A sum of squares for a compass model in a field on an infinite zigzag ladder

Each site has a spin ½ with Pauli matrices X, Y, Z, and a string is a product of these. H is the sum of h over all shifts of the site numbers by multiples of 2. Enclose the ground-state energy per cell, e₀, for
  (a) h = −Z₁Z₂ + 2X₁X₃ + Y₂Y₃ + 2X₂X₄ − Y₁ − Y₂
  (b) h = −X₁X₂ + 2Y₁Y₃ + Z₂Z₃ − Y₂Y₄ − Z₁ − Z₂

Bounds are rounded outwards (lower ones down, upper ones up). Unless stated otherwise, percentages come from the rounded numbers as printed.

(a) Giving each term its own lowest eigenvalue, e₀ ≥ −8. The aim is to write the energy as a constant plus squares A†A, whose means cannot be negative. H is unchanged by shifts. Average the ground state over them, and write ≃ between operators that then have equal means. In A†A, two strings with real coefficients leave a cross term only if they commute, and a relative factor i reverses that. Take
  A₁ = 9 + 4X₁X₃ + 2Y₂Y₃ − 2Z₃Z₄ + 4X₃X₅ − 3Y₃
    A₁² = 130 + 72X₁X₃ + 36Y₂Y₃ − 36Z₃Z₄ + 72X₃X₅ − 54Y₃ + 32X₁X₅ − 12Y₂ ≃ 130 + 144X₁X₃ + 36Y₂Y₃ − 36Z₁Z₂ − 54Y₁ + 32X₁X₅ − 12Y₂
  A₂ = 3X₁X₃ − 3X₃X₅ − iZ₁X₃
    A₂†A₂ = 19 − 18X₁X₅ − 6Y₁
  A₃ = 9 + 5X₂X₄ − 2Z₃Z₄ + 2Y₄Y₅ + 3X₄X₆ − 3Y₄
    A₃² = 132 + 90X₂X₄ − 36Z₃Z₄ + 36Y₄Y₅ + 54X₄X₆ − 54Y₄ + 30X₂X₆ − 12Y₅ ≃ 132 + 144X₂X₄ − 36Z₁Z₂ + 36Y₂Y₃ − 54Y₂ + 30X₂X₆ − 12Y₁
  A₄ = 3X₂X₄ − 3X₄X₆ − iZ₂X₄
    A₄†A₄ = 19 − 18X₂X₆ − 6Y₂
Let W = A₁² + A₂†A₂ + A₃² + A₄†A₄, and compare it with the energy term by term:
operator | coefficient in W | in 72h
Z₁Z₂ | −36 − 36 = −72 | −72
X₁X₃ | 144 | 144
Y₂Y₃ | 36 + 36 = 72 | 72
X₂X₄ | 144 | 144
Y₁ | −54 − 6 − 12 = −72 | −72
Y₂ | −12 − 54 − 6 = −72 | −72
X₁X₅ | 32 − 18 = 14 | 0
X₂X₆ | 30 − 18 = 12 | 0
1 | 130 + 19 + 132 + 19 = 300 | 0
So 72h ≃ W − 300 − 14X₁X₅ − 12X₂X₆. As ⟨W⟩ ≥ 0 and no string's mean exceeds 1 in size, e₀ ≥ (−300 − 14 − 12)/72 = −163/36 ≥ −4.5278.

For an upper bound, take these blocks side by side (unnormalized, with Z = 1 on ↑), repeated every four sites:
  5|↑↑⟩ + (5 + i)|↑↓⟩ + (−5 + i)|↓↑⟩ − 5|↓↓⟩ on sites 1 and 3, with ⟨X₁⟩ = −50/51, ⟨Y₁⟩ = ⟨Y₃⟩ = 10/51, ⟨Z₁⟩ = ⟨Z₃⟩ = 0, ⟨X₃⟩ = 50/51, ⟨X₁X₃⟩ = −49/51
  5|↑↑⟩ + (−5 + i)|↑↓⟩ + (5 + i)|↓↑⟩ − 5|↓↓⟩ on sites 2 and 4, with ⟨X₂⟩ = 50/51, ⟨Y₂⟩ = ⟨Y₄⟩ = 10/51, ⟨Z₂⟩ = ⟨Z₄⟩ = 0, ⟨X₄⟩ = −50/51, ⟨X₂X₄⟩ = −49/51
A term's mean is the product of its parts' means in the blocks. The terms of h and of its shift by 2 give e₀ ≤ [2·(−49/51) + (10/51)·(10/51) + 2·(−49/51) − 10/51 − 10/51 + 2·(50/51)·(−50/51) + (10/51)·(10/51) + 2·(−50/51)·(50/51) − 10/51 − 10/51]/2 ≤ −4.1976.

Hence −4.5278 ≤ e₀ ≤ −4.1976, a gap of 7.9% of the trial energy's depth below the spectrum's mean (at 0). A ring of 12 sites gives −4.324 (uncertified). Of the unrounded lower bound's slack in that ring, in shares rounded to add up, the squares in turn hold 35%, 8%, 36%, 8%, and the leftover terms 13%.

(b) Term by term, e₀ ≥ −7. Average as before. Take
  A₁ = 12 + 10Y₁Y₃ + 3Z₂Z₃ − 3X₃X₄ − 4Z₃
    A₁² = 278 + 240Y₁Y₃ + 72Z₂Z₃ − 72X₃X₄ − 96Z₃ − 24Z₂ ≃ 278 + 240Y₁Y₃ + 72Z₂Z₃ − 72X₁X₂ − 96Z₁ − 24Z₂
  A₂ = 6 − 2Y₂Y₄ − 2X₃X₄ + 2Z₄Z₅ − 3Y₄Y₆ − 3Z₄
    A₂² = 66 − 24Y₂Y₄ − 24X₃X₄ + 24Z₄Z₅ − 36Y₄Y₆ − 36Z₄ + 12Y₂Y₆ − 12Z₅ ≃ 66 − 60Y₂Y₄ − 24X₁X₂ + 24Z₂Z₃ − 36Z₂ + 12Y₂Y₆ − 12Z₁
  A₃ = 3Y₂Y₄ − 2Y₄Y₆ − 2iX₂Y₄
    A₃†A₃ = 17 − 12Y₂Y₆ − 12Z₂
Let W = A₁² + 2A₂² + 2A₃†A₃:
operator | in W | in 120h
X₁X₂ | −72 + 2·(−24) = −120 | −120
Y₁Y₃ | 240 | 240
Z₂Z₃ | 72 + 2·24 = 120 | 120
Y₂Y₄ | 2·(−60) = −120 | −120
Z₁ | −96 + 2·(−12) = −120 | −120
Z₂ | −24 + 2·(−36) + 2·(−12) = −120 | −120
Y₂Y₆ | 2·12 + 2·(−12) = 0 | 0
1 | 278 + 2·66 + 2·17 = 444 | 0
So 120h ≃ W − 444. As ⟨W⟩ ≥ 0, e₀ ≥ −37/10 = −3.7.

For an upper bound, take these blocks side by side, repeated every four sites:
  4|↑↑↑⟩ − 4i|↑↑↓⟩ − 3i|↑↓↑⟩ − 2|↑↓↓⟩ + 3i|↓↑↑⟩ + 3|↓↑↓⟩ + 3|↓↓↑⟩ − 2i|↓↓↓⟩ on sites 1, 2 and 3, with ⟨Y₁⟩ = 37/38, ⟨Z₁⟩ = 7/38, ⟨Y₂⟩ = −35/38, ⟨Z₂⟩ = 6/19, ⟨X₃⟩ = 0, ⟨Y₃⟩ = −37/38, ⟨Z₃⟩ = ⟨X₁X₂⟩ = 5/38, ⟨Y₁Y₃⟩ = −18/19, ⟨Z₂Z₃⟩ = −5/38
  3|↑⟩ − 2i|↓⟩ on site 4, with ⟨X₄⟩ = 0, ⟨Y₄⟩ = −12/13, ⟨Z₄⟩ = 5/13
The terms of h and of its shift by 2 give e₀ ≤ [−5/38 + 2·(−18/19) − 5/38 − (−35/38)·(−12/13) − 7/38 − 6/19 + 2·(−37/38)·(37/38) + (5/13)·(7/38) − (−12/13)·(−35/38) − 5/38 − 5/13]/2 ≤ −3.3498.

Hence −3.7 ≤ e₀ ≤ −3.3498, a gap of 10% of the trial energy's depth below the spectrum's mean (at 0). A ring of 12 sites gives −3.452. The squares hold 44%, 37%, 19%.